Contact forces on a line: energy bounds for AABB and AAABB with masses 1 : 4

Particles on a continuous line, at zero total momentum, have H = Σpᵢ²/2mᵢ − Σgᵢⱼ δ(xᵢ − xⱼ), with ħ = 1, masses m_A = 1 and m_B = 4, and couplings g_AA = 1, g_AB = 3 and g_BB = −1. Like particles are bosons. Bound the bottom E of the spectrum of AABB and AAABB, and test its stability.

Bounds given as decimals are rounded outwards (lower ones down, upper ones up), and decimal values of ε down. Percentages come from the printed numbers.

Pairs. If the kinetic energy is shared out as Σaᵢⱼpᵢⱼ², with pᵢⱼ conjugate to xᵢ − xⱼ, each attractive pair contributes at least −g²/4a. With μ the reduced mass, the naive a = 1/[2μ(N − 1)], for N particles, drops the pairs' overall motion, and Hall and Post's a = (mᵢ + mⱼ)/(2μΣm) does not. Their optimized version also mixes spectators' momenta into each pᵢⱼ (particles are numbered alphabetically). Percentages are gaps to the best upper bound, relative to its size.
For AABB, the attractive pairs AA and AB get a = (1/3, 5/24) and E ≥ −3/4 + 4 × (−54/5) = −879/20 (142%), or a = (1/5, 5/16) and E ≥ −5/4 + 4 × (−36/5) = −601/20 (66%). With p₁₂ = (p₁ − p₂)/2 and p₁₃ = (p₁ − p₃)/2 − (36/161)p₂ − (17/161)p₄, the shares can be a = (0.15863, 0.40172), rounded down, and E ≥ −23.98 (32%).
For AAABB, the attractive pairs AA and AB get a = (1/4, 5/32) and E ≥ 3 × (−1) + 6 × (−72/5) = −447/5 (170%), or a = (2/11, 25/88) and E ≥ 3 × (−11/8) + 6 × (−198/25) ≥ −51.65 (56%). With p₁₂ = (p₁ − p₂)/2 and p₁₄ = (p₁ − p₄)/2 − (27/109)(p₂ + p₃) − (17/109)p₅, the shares can be a = (0.1422, 0.3517), rounded down, and E ≥ −43.66 (32%).

Orderings. Cut space into the orderings of the particles, and split each contact's g into shares y and y′ for the two orderings that meet there. In one ordering, give the particles numbers u that step up by y from left to right. Completing the squares |∂ᵢΨ + 2mᵢuᵢΨ|², with Σmu shifted to 0, absorbs those shares and leaves the energy ε = −2[Σmu² − (Σmu)²/Σm], so E ≥ min ε. One choice is y = g/2. Another is Barta's, 2mᵢuᵢ = −∂ᵢ ln ψ for ψ = exp(−Σκᵢⱼ|xᵢ − xⱼ|) with κ = μg, and then ε is ψ's local energy. Mirror images are counted together.
For AABB, κ = 1/2 (AA), 12/5 (AB) and −2 (BB).
ordering | ε for y = g/2 | 2mu from ψ | its ε
AABB | −169/20 | −53/10, −43/10, 34/5, 14/5 | −601/20
ABAB | −261/5 | −53/10, 2, 1/2, 14/5 | −313/20
ABBA | −29/4 | −53/10, 2, −2, 53/10 | −29.09
BAAB | −197/4 | −14/5, −1/2, 1/2, 14/5 | −2.21
Halving is limited by ABAB, where u = (0, 3/2, 3, 9/2) and E ≥ −2[99 − 27²/10] = −261/5 (188%). Barta's choice is limited by AABB, and gives E ≥ −601/20 (66%).
For AAABB, κ = 1/2 (AA), 12/5 (AB) and −2 (BB).
ordering | ε for y = g/2 | 2mu from ψ | its ε
AAABB | −169/11 | −29/5, −24/5, −19/5, 46/5, 26/5 | −1238/25
AABAB | −779/11 | −29/5, −24/5, 22/5, 1, 26/5 | −866/25
AABBA | −141/11 | −29/5, −24/5, 22/5, 2/5, 29/5 | −238/5
ABAAB | −753/11 | −29/5, −2/5, 0, 1, 26/5 | −518/25
ABABA | −72 | −29/5, −2/5, 0, 2/5, 29/5 | −842/25
BAAAB | −65 | −26/5, −1, 0, 1, 26/5 | −194/25
Halving is limited by ABABA, where u = (0, 3/2, 3, 9/2, 6) and E ≥ −2[135 − 33²/11] = −72 (117%). Barta's choice is limited by AAABB, and gives E ≥ −1238/25 (49%).

Best shares. Maximizing min ε, with y + y′ ≥ g at each contact, is a convex problem, whose solution is rounded here. The last column compares its multipliers with the orderings' probabilities in the best one-term trial state, each rounded so that they add up to 1. For AABB:
ordering | y | ε | probability
AABB | 0.5, 2.39, −0.5 | −19.53 | 0.321 / 0.241
ABAB | 2.15, 0.61, 0.6 | −19.53 | 0.323 / 0.379
ABBA | 2.4, −0.5, 2.4 | −19.49 | 0.264 / 0.209
BAAB | 0.85, 0.5, 0.85 | −19.61 | 0.092 / 0.171
So E ≥ −19.61, and with six decimals in y, E ≥ −19.53 (7.7%, 0.05 s).
For AAABB:
ordering | y | ε | probability
AAABB | 0.5, 0.5, 2.47, −0.5 | −34.29 | 0.150 / 0.121
AABAB | 0.5, 2.23, 0.53, 0.53 | −34.40 | 0.184 / 0.182
AABBA | 0.5, 2.48, −0.5, 2.47 | −34.35 | 0.322 / 0.263
ABAAB | 2.06, 0.77, 0.5, 0.78 | −34.36 | 0.157 / 0.210
ABABA | 2.22, 0.52, 0.52, 2.22 | −34.36 | 0.149 / 0.151
BAAAB | 0.94, 0.5, 0.5, 0.94 | −34.18 | 0.038 / 0.073
So E ≥ −34.40, and with six decimals in y, E ≥ −34.35 (3.6%, 0.03 s).

Upper bounds. The state exp(−Σ c × gap between neighbours) is continuous if each rate c depends only on the two groups that the gap separates, and an ordering then has weight Π1/c, as does its mirror image.
For AABB, ψ has c = 53/10 (A|ABB), 14/5 (B|AAB), 48/5 (AA|BB) and 33/10 (AB|AB), and the weighted mean of its unrounded ε gives E ≤ −13.99. Rates (4.8, 5.3, 8.8, 5.6) give −17.60, and a sum of six such terms gives −18.13 (1.8 s).
For AAABB, ψ has c = 29/5 (A|AABB), 26/5 (B|AAAB), 53/5 (AA|ABB), 31/5 (AB|AAB) and 72/5 (BB|AAA), and the weighted mean of its ε gives E ≤ −29.05. Rates (5.4, 7.8, 9.9, 8.6, 13) give −32.56, and a sum of six such terms gives −33.16 (2.1 s).

Result. The same method bounds the fragments, whose energies are the break-up thresholds. For AABB, −19.53 ≤ E ≤ −18.13. The thresholds obey E(AAB) ≥ −8.68, E(ABB) ≥ −8.32, E(AB) + E(AB) ≥ −7.20 and E(BB) + E(AA) ≥ −0.25, so AABB is stable by at least 9.4. For AAABB, −34.35 ≤ E ≤ −33.16. The thresholds obey E(AABB) ≥ −19.53, E(AAAB) ≥ −15.48, E(AAB) + E(AB) ≥ −12.28 and E(ABB) + E(AA) ≥ −8.57, and the rest are no lower than the last, so AAABB is stable by at least 13.